The one-dimensional exponential model of [Li–H–H]²⁺

Three electrons on a continuous line repel by w(r) = exp(−r/2), in atomic units. Fixed nuclei of charges 3, 1 and 1 at x = −3, 0 and 3 attract each with v(x) = −3 exp(−|x + 3|/2) − exp(−|x|/2) − exp(−|x − 3|/2). E is the lowest doublet, and E′ the second doublet. Nuclear repulsion is not included.

Bounds, including those on v and orbital energies, are rounded outwards (lower ones down, upper ones up). Gaps come from the printed numbers.

Cutting the line at ±12 with Neumann conditions can only lower E, and v ≥ −0.037 outside. With one, two or three electrons out there, their repulsion dropped and the rest bounded as below, the energy is at least −4.084 − 0.037 = −4.121, −2.375 − 2 × 0.037 = −2.449 or −3 × 0.037 = −0.111. So a lower bound for |x| < 12 holds on the whole line, up to −4.121.

At the nuclei, v(−3) = −3 − exp(−1.5) − exp(−3) = −3.273, v(0) = −3 exp(−1.5) − 1 − exp(−1.5) = −1.893 and v(3) = −3 exp(−3) − exp(−1.5) − 1 = −1.372. Inside the cuts, orbitals 1 to 4 have energies of at least −2.375, −1.603, −1.214, −0.953. Dropping w gives E ≥ −2 × 2.375 − 1.603 = −6.353.

A preliminary trial state gives E ≤ −5.09. Bazley's inequality w ≥ P[P(w + c)⁻¹P]⁻¹P − c holds for any projection P and shift c > 0. If P keeps the orbital products with energy under the cutoff −5.09 + 3c, all others stay at or above −5.09, and a finite matrix gives the bound. Projected singly, the pairs in the orbitals (1,1,2), even or odd under exchange, would trade means for harmonic means:
pair | number | ⟨w⟩ | 1/⟨1/(w + 0.02)⟩ − 0.02
(1,1) even | 1 | 0.693 | 0.624
(1,2) odd | 1.5 | 0.417 − 0.064 ≈ 0.353 | 0.276
(1,2) even | 0.5 | 0.417 + 0.064 ≈ 0.481 | 0.339
First order is about −6.353 + 0.693 + 1.5 × 0.353 + 0.5 × 0.481 ≈ −4.890. The cutoff −5.03 keeps eight doublets and gives −5.147. The best trial state's main configurations in the first eight orbitals have these uncertified weights.
orbitals | energy | in that matrix's lowest state | in the best trial state
(1,1,2) | −2 × 2.375 − 1.603 = −6.353 | 0.6035 | 0.5739
(1,1,3) | −2 × 2.375 − 1.214 = −5.964 | 0.3059 | 0.3113
(1,1,4) | −2 × 2.375 − 0.953 = −5.703 | 0.0831 | 0.0958
(1,2,3) | −2.375 − 1.603 − 1.214 = −5.192 | 0.0054 | 0.0072
(1,2,4) | −2.375 − 1.603 − 0.953 = −4.931 | left out | 0.0038
(2,2,3) | −2 × 1.603 − 1.214 = −4.420 | left out | 0.0014
(1,3,4) | −2.375 − 1.214 − 0.953 = −4.542 | left out | 0.0013
all others | – | 0.0021 | 0.0053

Rayleigh–Ritz with walls at ±12 gives upper bounds, and gaps are relative to w's effect, 1.25.
c | cutoff | Neumann states | lower | upper | gap | time
0.02 | −5.03 | 8 | −5.147 | −5.083 | 5.1% | 30 ms
0.2 | −4.49 | 20 | −5.121 | −5.090 | 2.5% | 30 ms
0.5 | −3.59 | 60 | −5.1059 | −5.0964 | 0.76% | 40 ms
1 | −2.09 | 266 | −5.1013 | −5.0984 | 0.23% | 80 ms
2 | 0.91 | 1590 | −5.09972 | −5.09896 | 0.061% | 1.4 s
So −5.09972 ≤ E ≤ −5.09896. Removing electrons in turn (the least spin is lowest, by Lieb–Mattis) leaves [Li–H–H]³⁺ in [−4.08311, −4.08306], costing 1.01585 to 1.01666, then [Li–H–H]⁴⁺ in [−2.37479, −2.37478], costing 1.70827 to 1.70833.

The same method encloses the other state.
state | bound without w (inside the cuts) | main orbitals and weight | lower | upper | minus E
second doublet | −5.964 | (1,1,4), 46% | −4.8452 | −4.8438 | [0.25376, 0.25592]

Moving the three nuclei gives:
spacings | nuclear repulsion | that plus E | E′ − E
2, 2 | 4w(2) + 3w(4) = 1.8775 | [−3.9351, −3.9337] | [0.4202, 0.4232]
2.5, 2.5 | 4w(2.5) + 3w(5) = 1.3923 | [−4.0202, −4.0188] | [0.3293, 0.3337]
3, 3 | 4w(3) + 3w(6) = 1.041882 | [−4.05784, −4.05707] | [0.25376, 0.25592]
3.5, 3.5 | 4w(3.5) + 3w(7) = 0.7857 | [−4.0738, −4.0707] | [0.1929, 0.1991]
4.5, 4.5 | 4w(4.5) + 3w(9) = 0.4549 | [−4.0719, −4.0688] | [0.1131, 0.1194]